Rotational levels of ¹²⁰Sn³⁵Cl⁺ up to J = 80

For the ¹Σ⁺ state of ¹²⁰Sn³⁵Cl⁺, let ρ = r/(2.26 Å) > 0 be the scaled bond length and z = 1 − 1/ρ. At rotational quantum number J, in cm⁻¹,

H_J = 0.1219(−d²/dρ² + J(J + 1)/ρ²) + V, V = 389500z² − 440000z³ − 386000z⁴ − 1951000z⁵ + 28000000z⁶.

The constant B = 0.1219 belongs to the reduced mass 27.073 u. V was fitted to CCSD(T)/def2-TZVPP energies from 2.07 to 2.58 Å (rms error 1 cm⁻¹ about its unrounded minimum) and made to keep a single well outside that range; the rounded numbers define H_J.

Bound the lowest eigenvalue E(J) for J ≤ 80, and the rotational constant B₀ = 0.1219⟨1/ρ²⟩ of the J = 0 state. All claims are about this model, not about experiment.

Bounds, including the coefficients of linear ones, the range of B₀'s percentage change and any figure marked "at least", are rounded outwards (lower ones down, upper ones up). Gaps and percentages come from the printed numbers.

By Sturm's theorem V ≥ 315000z² for all z < 1. The right side is Kratzer's potential, 315000/ρ² − 630000/ρ + 315000. Its 1/ρ² term joins the centrifugal one, leaving a Coulomb problem at any J. With g = 315000/0.1219 = 2584085.32 and n = ½ + √(g + (J + ½)²),

E(J) ≥ 315000·(1 − g/n²).

At J = 0, n = 1608.009118 and E ≥ 195.8; at J = 80, n = 1610.023397 and E ≥ 983.0. The curve 316000(z − 0.0004)² − 1, also under V and with its own g = 2592288.76, gives a lower bound β on the next level when n is raised by 1.

Trial functions ρ^p exp(−bρ) have rational moments. For J = 0 take p = 1785.85 and b = 1784, so that (3571.7 − k)⟨zᵏ⁺¹⟩ = (3.7 − 2k)⟨zᵏ⟩ + k⟨zᵏ⁻¹⟩ and ⟨z⟩ = 0.00104, ⟨z²⟩ = 0.0002805503, ⟨z³⟩ = 5.568×10⁻⁷, ⟨z⁴⟩ = 2.35×10⁻⁷, ⟨z⁵⟩ = 3.40×10⁻¹⁰ and ⟨z⁶⟩ = 3.30×10⁻¹⁰. The kinetic energy is 0.1219·1784²/3570.7 = 108.6526 and ⟨V⟩ = 109.2744 − 0.2450 − 0.0909 − 0.0007 + 0.0092. The sum ε, rounded up below, is an upper bound, and with the variance σ² Temple's lower bound is ε − σ²/(β − ε).

J | Kratzer's bound | p | b | ε | σ² | β | Temple's bound
0 | 195.8 | 1785.85 | 1784 | 217.600 | 26.1 | 586.5 | 217.528
20 | 247.0 | 1786.1 | 1784 | 268.700 | 26.1 | 637.5 | 268.628
40 | 395.4 | 1782.8 | 1780 | 417.055 | 26.5 | 785.6 | 416.982
60 | 641.0 | 1783.9 | 1780 | 662.442 | 26.2 | 1030.4 | 662.370
80 | 983.0 | 1781.5 | 1776 | 1004.490 | 26.3 | 1371.6 | 1004.417

At J = 80 the gap between the bounds, relative to the rotational energy 786.9, is 2.7% with Kratzer's curve (200 ms) and 0.0093% with Temple's (60 ms, given β). Mixing in the powers ρ^(p−2) to ρ^(p+2) gives [1004.469169, 1004.469186], or 2.2×10⁻⁶% (4 ms, given β, p and b), and with ρ^(p−4) to ρ^(p+4) the gap is 1.3×10⁻⁷% (6 ms). Those nine functions give 217.579584 ≤ E(0) ≤ 217.579585, 268.678955 ≤ E(20) ≤ 268.678956, 417.034016 ≤ E(40) ≤ 417.034017, 662.420983 ≤ E(60) ≤ 662.420984 and 1004.469183 ≤ E(80) ≤ 1004.469184.

H_J is linear in λ = J(J + 1), so E is a minimum of linear functions and concave in λ. It lies above the chord from λ = 0 to 6480, and below the line given by the J = 0 trial function, whose ⟨1/ρ²⟩ is 3568²/(3571.7·3570.7). For all 81 values of J at once,

217.579 + 0.121433λ ≤ E(J) ≤ 217.6 + 0.121682λ.

At J = 40 (λ = 1640) this reads 416.72912 ≤ E ≤ 417.15848. The chord loses 0.30 there, against 22 for Kratzer's curve.

B₀ is the slope at λ = 0, so it lies between the slopes of the chords on either side. The operator is just as well defined for the unphysical λ = ±¼. Thirteen functions give E ≥ 217.5491638624 at λ = −¼, E ≤ 217.5795841685 at 0 and E ≥ 217.6100044697 at ¼, so 0.121681204 ≤ B₀ ≤ 0.121681225. Zero-point motion thus changes the rotational constant of ¹²⁰Sn³⁵Cl⁺ by −0.1795% to −0.1794%. Dunham's first-order estimate, with ω = 2√(0.1219·389500) and a₁ = −440000/389500 − 2, is B + 3B²(1 + a₁)/ω = 0.121682153, too high by at least 9.2×10⁻⁷.

Concavity also makes the rigid rotor E(0) + B₀λ an upper bound. Its certified excess, beside the usual centrifugal estimate (0.1219²/389500)λ², is:

J | excess | estimate
20 | [0.006733, 0.006745] | 0.00672974
40 | [0.102741, 0.102778] | 0.102610
60 | [0.511806, 0.511886] | 0.511049
80 | [1.60460, 1.60474] | 1.60195

At J = 80 the estimate is too low by at least 0.0026.

Gaps and ratios use the printed bounds unless stated. Intermediate decimals and uncertified values are each rounded from full precision.